Ising model on the stuffed kagome lattice, with J₁, J₁′ and J₂

The infinite stuffed kagome lattice consists of the integer points (x, y), of type A where x and y are both even and B elsewhere, with metric R² = x² + xy + y². Each site has a spin σ = ±1, and H = Σ J σᵢσⱼ, counting each pair once, with couplings labelled by symmetry class.

class | R² | example | pairs per site
1 | 1 | (0,0) to (1,0), A–B | 3/2
1′ | 1 | (1,0) to (0,1), B–B | 3/2
2 | 3 | (0,0) to (1,1), A–B | 3/2

Bound the ground-state energy per site, E₀, for (J₁, J₁′, J₂) = (−5, 5, −2), (2, 2, 1), (−2, 2, 1) and (3, 1, −1).

With spatial averages C = ⟨σᵢσⱼ⟩, the energy per site is E = (3/2)J₁C₁ + (3/2)J₁′C₁′ + (3/2)J₂C₂. An inequality that holds in every state of a small cluster can be averaged over all the cluster's symmetry images. That makes it a linear constraint on these moments in any configuration, periodic or not. Below, a, b, c, … are the values on a cluster's sites, in order, and brackets give the classes of their pairs. Each step adds a constraint that the last optimum violates, and minimizes E again. The steps were picked from a wider search, with the final certificate known.

For (−5, 5, −2), E = −(15/2)C₁ + (15/2)C₁′ − 3C₂. Term by term, E ≥ −18 at the moments (C₁, C₁′, C₂) = (1, −1, 1).
On the equilateral triangle a (0,0), b (1,0), c (0,1) [ab, ac in class 1; bc in 1′], ⟨(b+c−a)²⟩ = 3 − 4C₁ + 2C₁′ ≥ 1, as the sum is odd, so L₁ = 1 − 2C₁ + C₁′ ≥ 0. It was −2 at the last optimum; now linear programming gives E ≥ −21/2 at (0, −1, 1).
On the triangle a (0,0), b (1,0), c (1,1) [ab in 1; bc in 1′; ac in 2], (b+c−a)² ≥ 1 gives L₂ = 1 − C₁ + C₁′ − C₂ ≥ 0. It was −1; now E ≥ −15/2 at (0, −1, 0).
On (1,0), (0,1), (1,1) [all pairs in class 1′], (a+b+c)² ≥ 1 gives L₃ = 1 + 3C₁′ ≥ 0. It was −2; now E ≥ −6 at (1/3, −1/3, 1/3).
The certificate is E + 6 = (9/4)L₁ + 3L₂ + (3/4)L₃, in which no term is negative. From above, a search of periodic cells suggests σ = −1 only at (1,1), with periods (2,0), (0,2) (4-site cell). Per cell 2 of 6, 4 of 6 and 2 of 6 pairs are antiparallel, which matches the optimum, so E₀ = −6.
Relative to the ordering energy (a uniformly random configuration’s energy minus this one’s), 6, the gap went 200%, 75%, 25%, 0, and dropping one constraint reopens it to 50% (L₁), 33% (L₂) or 25% (L₃). For general couplings the multipliers are (3J₂ − 3J₁)/4 on L₁, −3J₂/2 on L₂ and (J₁ + 2J₁′ + J₂)/4 on L₃. Varying J₂ alone, the proof holds for −5 ≤ J₂ ≤ 0. Below −5 the structure is beaten by σ = +1 everywhere, with moments (1, 1, 1). Above 0 it is beaten by σ = −1 only at (0,0), (0,1), (3,1), (0,2), (1,2), with periods (2,2), (−2,4) (12-site √3×√3 cell), with moments (1/3, −1/3, −1).

For (2, 2, 1), E = 3C₁ + 3C₁′ + (3/2)C₂. With L₁ to L₃, E ≥ −11/2 at (−1, −1/3, −1).
On the sites of L₂, (a+b+c)² ≥ 1 gives L₄ = 1 + C₁ + C₁′ + C₂ ≥ 0. It was −4/3; now E ≥ −7/2 at (−1, −1/3, 1/3).
On the sites of L₁, (a+b+c)² ≥ 1 gives L₅ = 1 + 2C₁ + C₁′ ≥ 0. It was −4/3; now E ≥ −5/2 at (−1/3, −1/3, −1/3).
The certificate is E + 5/2 = (1/4)L₃ + (3/2)L₄ + (3/4)L₅. Take σ = −1 only where y ≡ 0 mod 2 (4-site cell). Per cell 4 of 6, 4 of 6 and 4 of 6 pairs are antiparallel, which matches the optimum, so E₀ = −5/2.
Relative to the ordering energy, 5/2, the gap went 120%, 40%, 0, and dropping one constraint reopens it to 20% (L₃), 40% (L₄) or 40% (L₅). As C₁ = −1/3 − (1/6)L₃ + (1/2)L₅, any configuration within ε of E₀ has −1/3 − (2/3)ε ≤ C₁ ≤ −1/3 + (2/3)ε.

For (−2, 2, 1), E = −3C₁ + 3C₁′ + (3/2)C₂. With L₁ to L₅, E ≥ −7/2 at (1/3, −1/3, −1).
The certificate is E + 7/2 = (3/2)L₁ + (1/2)L₃ + (3/2)(1 + C₂). Take σ = −1 only at (0,0), (0,1), (3,1), (0,2), (1,2), with periods (2,2), (−2,4) (12-site √3×√3 cell). Per cell 6 of 18, 12 of 18 and 18 of 18 pairs are antiparallel, which matches the optimum, so E₀ = −7/2.
Relative to the ordering energy, 7/2, dropping one constraint reopens the gap to 57% (L₁). Dropping just L₃ costs nothing. The simpler choice of σ = −1 only at (1,1), with periods (2,0), (0,2) (4-site cell) has moments (1/3, −1/3, 1/3), so the certificate's nonzero term is 1 + C₂ = 4/3, and it lies (3/2)·(4/3) = 2 above the lower bound.

For (3, 1, −1), E = (9/2)C₁ + (3/2)C₁′ − (3/2)C₂. With L₁ to L₅, E ≥ −9/2 at (−1, 1, 1).
On the sites of L₂, (a+b−c)² ≥ 1 gives L₆ = 1 + C₁ − C₁′ − C₂ ≥ 0. It was −2; now E ≥ −7/2 at (−1/3, −1/3, 1).
The certificate is E + 7/2 = 2L₅ + (1/2)L₆ + (1 − C₂). Take σ = −1 only where x − y ≡ 0 mod 3 (12-site √3×√3 cell). Per cell 12 of 18, 12 of 18 and 0 of 18 pairs are antiparallel, which matches the optimum, so E₀ = −7/2.
Relative to the ordering energy, 7/2, the gap went 29%, 0, and dropping one constraint reopens it to 57% (L₅) or 29% (L₆). For general couplings the multipliers are (J₁ + J₁′)/2 on L₅, (J₁ − 2J₁′)/2 on L₆ and (2J₁′ − J₁ − 3J₂)/2 on (1 − C₂). Varying J₁′ alone, the proof holds for 0 ≤ J₁′ ≤ 3/2. Below 0 the structure is beaten by σ = −1 on type A and σ = +1 on type B, with moments (−1, 1, −1).

The searches whose results were kept took under 0.01 s, with candidate clusters and inequalities already listed.